Casimir bounds for a Heisenberg magnet in a field on a graph of five sites and five bonds

Site i has spin sᵢ and spin vector Sᵢ (ħ = 1). Enclose the lowest eigenvalue E₀ of
  (a) H = 3S₁·S₂ + 3S₁·S₃ + 2S₂·S₄ + 2S₃·S₄ + S₄·S₅ − 13Σᵢ Sᵢᶻ, with spin 1 on sites 1 and 4; 2 on sites 2, 3 and 5
  (b) H = 3S₁·S₂ + 3S₁·S₃ + S₂·S₄ + S₃·S₄ + 3S₄·S₅ − 3Σᵢ Sᵢᶻ, with all spins 1/2

(a) Giving each term its own lowest eigenvalue, E₀ ≥ −137. Larger blocks can do better, and the addition of angular momenta solves some of them.

Two groups of sites whose spins add up to p and q have, at total spin S, a scalar product of at least [S(S+1) − p(p+1) − q(q+1)]/2. When a block's field μ equals one of its allowed values of S, S(S+1)/2 − μS is least there. Allowing single bonds to take shares of the field, write H as the sum of the left sides in
  3(−S₂ᶻ) ≥ −6
  10(−S₅ᶻ) ≥ −20
  3[S₁·S₂ − 2(S₁ + S₂)ᶻ] ≥ 3[(6 − 2 − 6)/2 − 4] = −15
  2[S₁·S₃ − 2(S₁ + S₃)ᶻ] ≥ 2[(6 − 2 − 6)/2 − 4] = −10
  S₁·S₃ − 3(S₁ + S₃)ᶻ ≥ (12 − 2 − 6)/2 − 9 = −7
  2[S₂·S₄ − 2(S₂ + S₄)ᶻ] ≥ 2[(6 − 6 − 2)/2 − 4] = −10
  2[S₃·S₄ − 3(S₃ + S₄)ᶻ] ≥ 2[(12 − 6 − 2)/2 − 9] = −14
  S₄·S₅ − 3(S₄ + S₅)ᶻ ≥ −7
The shared terms add up: −3 − 3·2 − 2·2 = −13 for S₂ᶻ; −10 − 1·3 = −13 for S₅ᶻ; −3·2 − 2·2 − 1·3 = −13 for S₁ᶻ; 2 + 1 = 3 for S₁·S₃; −2·2 − 1·3 − 2·3 = −13 for S₃ᶻ; −2·2 − 2·3 − 1·3 = −13 for S₄ᶻ. So E₀ ≥ −89.

Allowing stars (a site with some of its neighbours), write H as the sum of the left sides in
  8(−S₅ᶻ) ≥ −16
  2[S₁·S₂ − 2(S₁ + S₂)ᶻ] ≥ −10
  S₁·S₂ − 3(S₁ + S₂)ᶻ ≥ −7
  3[S₁·S₃ − 2(S₁ + S₃)ᶻ] ≥ −15
  2[S₂·S₄ − 3(S₂ + S₄)ᶻ] ≥ −14
  S₃·S₄ − 2(S₃ + S₄)ᶻ ≥ (6 − 6 − 2)/2 − 4 = −5
  S₄·(S₃ + S₅) − 5(S₃ + S₄ + S₅)ᶻ ≥ (30 − 2 − 20)/2 − 25 = −21
Here −8 − 1·5 = −13 for S₅ᶻ; 2 + 1 = 3 for S₁·S₂; −2·2 − 1·3 − 3·2 = −13 for S₁ᶻ; −2·2 − 1·3 − 2·3 = −13 for S₂ᶻ; −3·2 − 1·2 − 1·5 = −13 for S₃ᶻ; −2·3 − 1·2 − 1·5 = −13 for S₄ᶻ; 1 + 1 = 2 for S₃·S₄. So E₀ ≥ −88.

Allowing bipartite blocks (two groups with every bond between them), write H as the sum of the left sides in
  10(−S₅ᶻ) ≥ −20
  (3/4)[S₁·S₂ − 2(S₁ + S₂)ᶻ] ≥ (3/4)[(6 − 2 − 6)/2 − 4] = −15/4
  (3/4)[S₁·S₃ − 2(S₁ + S₃)ᶻ] ≥ −15/4
  (1/2)[S₂·S₄ − 3(S₂ + S₄)ᶻ] ≥ (1/2)[(12 − 6 − 2)/2 − 9] = −7/2
  (1/2)[S₃·S₄ − 3(S₃ + S₄)ᶻ] ≥ −7/2
  S₄·S₅ − 3(S₄ + S₅)ᶻ ≥ −7
  (3/4)[S₁·(S₂ + S₃) − 4(S₁ + S₂ + S₃)ᶻ] ≥ (3/4)[(20 − 2 − 20)/2 − 16] = −51/4
  (1/2)[(S₁ + S₄)·(S₂ + S₃) − 4(S₁ + S₂ + S₃ + S₄)ᶻ] ≥ (1/2)[(20 − 6 − 20)/2 − 16] = −19/2
  (S₁ + S₄)·(S₂ + S₃) − 5(S₁ + S₂ + S₃ + S₄)ᶻ ≥ (30 − 6 − 20)/2 − 25 = −23
Here −10 − 1·3 = −13 for S₅ᶻ; 3/4 + 3/4 + 1/2 + 1 = 3 for S₁·S₂, S₁·S₃; −(3/4)·2 − (3/4)·2 − (3/4)·4 − (1/2)·4 − 1·5 = −13 for S₁ᶻ; −(3/4)·2 − (1/2)·3 − (3/4)·4 − (1/2)·4 − 1·5 = −13 for S₂ᶻ, S₃ᶻ; 1/2 + 1/2 + 1 = 2 for S₂·S₄, S₃·S₄; −(1/2)·3 − (1/2)·3 − 1·3 − (1/2)·4 − 1·5 = −13 for S₄ᶻ. So E₀ ≥ −347/4 = −86.75.

For an upper bound, take the state with
  S₂ + S₃ (spin 4) and S₁ + S₄ (spin 2) coupled to spin 4 up, with scalar product −3 and ⟨S₁ᶻ⟩ = ⟨S₄ᶻ⟩ = 3/10, ⟨S₂ᶻ⟩ = ⟨S₃ᶻ⟩ = 17/10
  S₅ᶻ = 2
In a group of sites at its largest spin p, Sᵢ acts as sᵢ/p times the group's spin, and an inner bond gives sᵢsⱼ. The moments follow from a rule: if spins p and q are coupled to total spin S with Sᶻ = S, the first has the mean z component [S(S+1) + p(p+1) − q(q+1)]/(2S + 2). A bond between separate factors of the state gives ⟨Sᵢᶻ⟩⟨Sⱼᶻ⟩. This gives ⟨H⟩ = 3·(−3/4) + 3·(−3/4) + 2·(−3/4) + 2·(−3/4) + (3/10)·2 − 13·6 = −849/10 = −84.9.

Hence −86.75 ≤ E₀ ≤ −84.9, a gap of 2.2% of the trial energy's depth below the spectrum's mean (at 0). Numerically (uncertified) E₀ ≈ −85.5016, so the lower bound has 67% of the slack.

(b) Term by term, E₀ ≥ −63/4.

If the spins of two groups of sites add up to p ≥ q, the scalar product of their spin vectors is at least −q(p + 1). Allowing single bonds to take shares of the field, write H as the sum of the left sides in
  −S₃ᶻ ≥ −1/2
  2(−S₅ᶻ) ≥ −1
  S₁·S₂ ≥ −(1/2)·(3/2) = −3/4
  2[S₁·S₂ − (S₁ + S₂)ᶻ] ≥ 2[(2 − 2·(3/4))/2 − 1] = −3/2
  2S₁·S₃ ≥ −2·(1/2)·(3/2) = −3/2
  S₁·S₃ − (S₁ + S₃)ᶻ ≥ (2 − 2·(3/4))/2 − 1 = −3/4
  S₂·S₄ − (S₂ + S₄)ᶻ ≥ −3/4
  S₃·S₄ − (S₃ + S₄)ᶻ ≥ −3/4
  2S₄·S₅ ≥ −3/2
  S₄·S₅ − (S₄ + S₅)ᶻ ≥ −3/4
Here −1 − 1 − 1 = −3 for S₃ᶻ, S₄ᶻ; −2 − 1 = −3 for S₅ᶻ, S₁ᶻ, S₂ᶻ; 1 + 2 = 3 for S₁·S₂; 2 + 1 = 3 for S₁·S₃, S₄·S₅. So E₀ ≥ −39/4 = −9.75.

Allowing stars, write H as the sum of the left sides in
  (3/4)[S₁·S₂ − (S₁ + S₂)ᶻ] ≥ (3/4)[(2 − 2·(3/4))/2 − 1] = −9/16
  (3/4)[S₁·S₃ − (S₁ + S₃)ᶻ] ≥ −9/16
  (3/2)[S₄·S₅ − (S₄ + S₅)ᶻ] ≥ (3/2)[(2 − 2·(3/4))/2 − 1] = −9/8
  (5/4)S₁·(S₂ + S₃) ≥ −(5/4)·(1/2)·2 = −5/4
  S₁·(S₂ + S₃) − (3/2)(S₁ + S₂ + S₃)ᶻ ≥ (15/4 − 3/4 − 2)/2 − 9/4 = −7/4
  (1/2)[S₄·(S₂ + S₅) − (3/2)(S₂ + S₄ + S₅)ᶻ] ≥ (1/2)[(15/4 − 3/4 − 2)/2 − 9/4] = −7/8
  (1/2)[S₄·(S₃ + S₅) − (3/2)(S₃ + S₄ + S₅)ᶻ] ≥ −7/8
  (1/2)S₄·(S₂ + S₃ + S₅) ≥ −(1/2)·(1/2)·(5/2) = −5/8
Here 3/4 + 5/4 + 1 = 3 for S₁·S₂, S₁·S₃; −3/4 − 3/4 − 1·(3/2) = −3 for S₁ᶻ; −3/4 − 1·(3/2) − (1/2)·(3/2) = −3 for S₂ᶻ, S₃ᶻ; 3/2 + 1/2 + 1/2 + 1/2 = 3 for S₄·S₅; −3/2 − (1/2)·(3/2) − (1/2)·(3/2) = −3 for S₄ᶻ, S₅ᶻ; 1/2 + 1/2 = 1 for S₂·S₄, S₃·S₄. So E₀ ≥ −61/8 = −7.625.

Allowing bipartite blocks, write H as the sum of the left sides in
  (1/2)(−S₅ᶻ) ≥ −1/4
  (5/2)[S₄·S₅ − (S₄ + S₅)ᶻ] ≥ (5/2)[(2 − 2·(3/4))/2 − 1] = −15/8
  (5/6)S₁·(S₂ + S₃) ≥ −(5/6)·(1/2)·2 = −5/6
  (5/3)[S₁·(S₂ + S₃) − (3/2)(S₁ + S₂ + S₃)ᶻ] ≥ (5/3)[(15/4 − 3/4 − 2)/2 − 9/4] = −35/12
  (1/2)S₄·(S₂ + S₃ + S₅) ≥ −5/8
  (1/2)[(S₁ + S₄)·(S₂ + S₃) − (S₁ + S₂ + S₃ + S₄)ᶻ] ≥ (1/2)[(2 − 2·2)/2 − 1] = −1
Here −1/2 − 5/2 = −3 for S₅ᶻ; 5/2 + 1/2 = 3 for S₄·S₅; −5/2 − 1/2 = −3 for S₄ᶻ; 5/6 + 5/3 + 1/2 = 3 for S₁·S₂, S₁·S₃; −(5/3)·(3/2) − 1/2 = −3 for S₁ᶻ, S₂ᶻ, S₃ᶻ; 1/2 + 1/2 = 1 for S₂·S₄, S₃·S₄. So E₀ ≥ −15/2 = −7.5.

For an upper bound, take the state with
  S₁ and S₂ + S₃ (spin 1) coupled to spin 1/2 up, with scalar product −1 and ⟨S₁ᶻ⟩ = −1/6, ⟨S₂ᶻ⟩ = ⟨S₃ᶻ⟩ = 1/3
  the singlet S₄·S₅ = −3/4
This gives ⟨H⟩ = 3·(−1/2) + 3·(−1/2) + 3·(−3/4) − 3·(1/2) = −27/4 = −6.75.

Hence −7.5 ≤ E₀ ≤ −6.75, a gap of 11% of the trial energy's depth below the spectrum's mean (at 0). Numerically E₀ ≈ −6.9025, so the lower bound has 80% of the slack.